One electron on the bare nuclei of C₃H₄O₂ (SMILES O=C/C=C\O)

The 9 nuclei of C₃H₄O₂ are fixed by this idealized Z-matrix, in bohr and degrees:
O1
C2 O1 2.3
C3 C2 2.8 O1 122
C4 C3 2.55 C2 122 O1 0
O5 C4 2.6 C3 126 C2 0
H6 C2 2.1 O1 123 C3 180
H7 C3 2.05 C2 117 O1 180
H8 C4 2.05 C3 124 C2 180
H9 O5 1.85 C4 108 C3 0
One nonrelativistic electron in ℝ³ has H = −½Δ − Σ Zᵢ/rᵢ in atomic units. We enclose the deepest levels of this ion, C₃H₄O₂³⁷⁺.

Bounds are rounded outwards (lower ones down, upper ones up). Percentages come from the printed numbers.

Near a nucleus Z, the other 8 attract by Φ + U₁ + U₂ + …, where the multipole Uₗ has the angular mean square (Mₗrˡ)²/(2l+1), so M₁ is the field. Its 1s level should be near e = −Z²/2 − Φ. Distances are shown rounded, but all sums use them unrounded.
O1: Φ = 6/2.3 + 6/4.47 + 6/5.37 + 8/5.12 + 1/3.87 + 1/6.23 + 1/7.42 + 1/3.57 ≈ 7.465, so e ≈ −39.465. The fields, 1.1 from C2, 0.31 from O5, 0.30 from C3, 0.21 from C4 and 4 more, combine to M₁ = 1.73; M₂ = 0.520 and M₃ = 0.220.
C2: Φ = 8/2.3 + 6/2.8 + 6/4.68 + 8/5.57 + 1/2.1 + 1/4.15 + 1/6.59 + 1/4.64 ≈ 9.424, so e ≈ −27.424. The fields, 1.5 from O1, 0.77 from C3, 0.27 from C4, 0.26 from O5 and 4 more, combine to M₁ = 1.48; M₂ = 0.692 and M₃ = 0.363.
C3: Φ = 8/4.47 + 6/2.8 + 6/2.55 + 8/4.59 + 1/4.15 + 1/2.05 + 1/4.07 + 1/4.68 ≈ 9.218, so e ≈ −27.218. The fields, 0.92 from C4, 0.77 from C2, 0.40 from O1, 0.38 from O5 and 4 more, combine to M₁ = 1.28; M₂ = 0.510 and M₃ = 0.248.
C4: Φ = 8/5.37 + 6/4.68 + 6/2.55 + 8/2.6 + 1/6.47 + 1/4.01 + 1/2.05 + 1/3.63 ≈ 9.368, so e ≈ −27.368. The fields, 1.2 from O5, 0.92 from C3, 0.28 from O1, 0.27 from C2 and 4 more, combine to M₁ = 1.31; M₂ = 0.601 and M₃ = 0.294.
O5: Φ = 8/5.12 + 6/5.57 + 6/4.59 + 6/2.6 + 1/7.65 + 1/6.42 + 1/3.82 + 1/1.85 ≈ 7.344, so e ≈ −39.344. The fields, 0.89 from C4, 0.31 from O1, 0.29 from H9, 0.28 from C3 and 4 more, combine to M₁ = 1.55; M₂ = 0.378 and M₃ = 0.186.

Cutting space into disjoint balls and their exterior, with Neumann conditions, lowers every level. For a nucleus alone in a ball of radius d, the slopes of hydrogen's regular s and p solutions at Zd give floors, in units of Z²: O (d = 1) has its first two levels above −0.501×64 and −0.159×64; C (d = 0.9) has its first two levels above −0.504×36 and −0.183×36; H (d = 0.6) has no level under −2.557. In O1's ball the others attract by at most Σ Z/(distance − 1) ≈ 6/1.3 + 6/3.47 + 6/4.37 + 8/4.12 + 1/2.87 + 1/5.23 + 1/6.42 + 1/2.57, which rounds up to 10.8. The exterior's potential is harmonic, so it is lowest on some ball's surface. For each ball, here are that attraction, the floors under its first two levels, and the floor under the potential on its surface.
ball | others | first | second | surface
O1 | 10.8 | −42.9 | −21.0 | −18.8
C2 | 13.8 | −32.0 | −20.4 | −20.5
C3 | 13.0 | −31.2 | −19.6 | −19.7
C4 | 13.5 | −31.7 | −20.1 | −20.2
O5 | 10.6 | −42.7 | −20.8 | −18.6
H9 (the worst H) | 14.6 | −17.2 | – | −16.3
So at most 5 levels lie under ρ = −21, set by O1's second level, and the ground energy is at least −42.9, against −722 for the united atom.

With that count, Temple's lower bound lies about σ²/(−21 − e) under the energy of a trial function with variance σ². A plain 1s has σ² ≈ M₁²/Z² + 9M₂²/2Z⁴ + 45M₃²/Z⁶. The factor 1 + Σ Uₗ(1/(lZ²) + r/((l+1)Z)), over l ≤ L, cancels those multipoles and gains about 9M₁²/4Z⁴ + 15M₂²/2Z⁶ + 525M₃²/8Z⁸.
O1: σ² ≈ 1.73²/64 + 0.520²/910 + 0.220²/5825 ≈ 0.047, and with every remainder bounded it is at most 0.048, costing 0.048/18.5 = 0.0026. Polarizing gains 0.0016 + 7.7×10⁻⁶ + 1.9×10⁻⁷, and leaves σ² ≤ 0.00042, 3.4×10⁻⁵, 2.3×10⁻⁵ for L = 1, 2, 3.
C2: σ² ≈ 1.48²/36 + 0.692²/288 + 0.363²/1037 ≈ 0.063, and with every remainder bounded it is at most 0.064, costing 0.064/6.42 = 0.010. Polarizing gains 0.0038 + 7.7×10⁻⁵ + 5.1×10⁻⁶, and leaves σ² ≤ 0.0023, 0.00037, 0.00018 for L = 1, 2, 3.
C3: σ² ≈ 1.28²/36 + 0.510²/288 + 0.248²/1037 ≈ 0.046, and with every remainder bounded it is at most 0.047, costing 0.047/6.22 = 0.0076. Polarizing gains 0.0028 + 4.2×10⁻⁵ + 2.4×10⁻⁶, and leaves σ² ≤ 0.0012, 0.00016, 7.9×10⁻⁵ for L = 1, 2, 3.
C4: σ² ≈ 1.31²/36 + 0.601²/288 + 0.294²/1037 ≈ 0.049, and with every remainder bounded it is at most 0.050, costing 0.050/6.37 = 0.0078. Polarizing gains 0.0030 + 5.8×10⁻⁵ + 3.4×10⁻⁶, and leaves σ² ≤ 0.0016, 0.00021, 9.3×10⁻⁵ for L = 1, 2, 3.
O5: σ² ≈ 1.55²/64 + 0.378²/910 + 0.186²/5825 ≈ 0.038, and with every remainder bounded it is at most 0.038, costing 0.038/18.3 = 0.0021. Polarizing gains 0.0013 + 4.1×10⁻⁶ + 1.4×10⁻⁷, and leaves σ² ≤ 0.00022, 2.2×10⁻⁵, 1.5×10⁻⁵ for L = 1, 2, 3.

Lehmann's method treats the 5 functions together: if (H−λ)(H−ρ) is negative on the span of m of them, m levels lie between λ and ρ. Terms between sites are bounded by Cauchy–Schwarz. This and Ritz's upper bounds take 0.6 s of interval arithmetic. The table has each level's enclosure without polarization, its widths before rounding as L grows, and the best enclosure.
level | near | L=0 | widths at L=1, 2, 3 | best | width/Φ
1 | O1 | [−39.4679, −39.4652] | 2×10⁻⁵, 2×10⁻⁶, 1×10⁻⁶ | [−39.466899, −39.466897] | 3×10⁻⁵%
2 | O5 | [−39.3463, −39.3441] | 1×10⁻⁵, 1×10⁻⁶, 7×10⁻⁷ | [−39.3454692, −39.3454684] | 1×10⁻⁵%
3 | C2 | [−27.4337, −27.4237] | 0.0004, 6×10⁻⁵, 3×10⁻⁵ | [−27.42774, −27.42770] | 0.0004%
4 | C4 | [−27.3753, −27.3675] | 0.0003, 4×10⁻⁵, 2×10⁻⁵ | [−27.37060, −27.37056] | 0.0004%
5 | C3 | [−27.2259, −27.2182] | 0.0002, 3×10⁻⁵, 2×10⁻⁵ | [−27.22121, −27.22118] | 0.0003%

The O levels spread over at least 0.121, from O1 up to O5. The C levels spread over at least 0.206, from C2 up to C3. To more digits C2's e is in [−27.4237916, −27.4237915], so level 3 lies between 0.00390 and 0.00395 below it. The balls' −42.9 was 8.7% too low.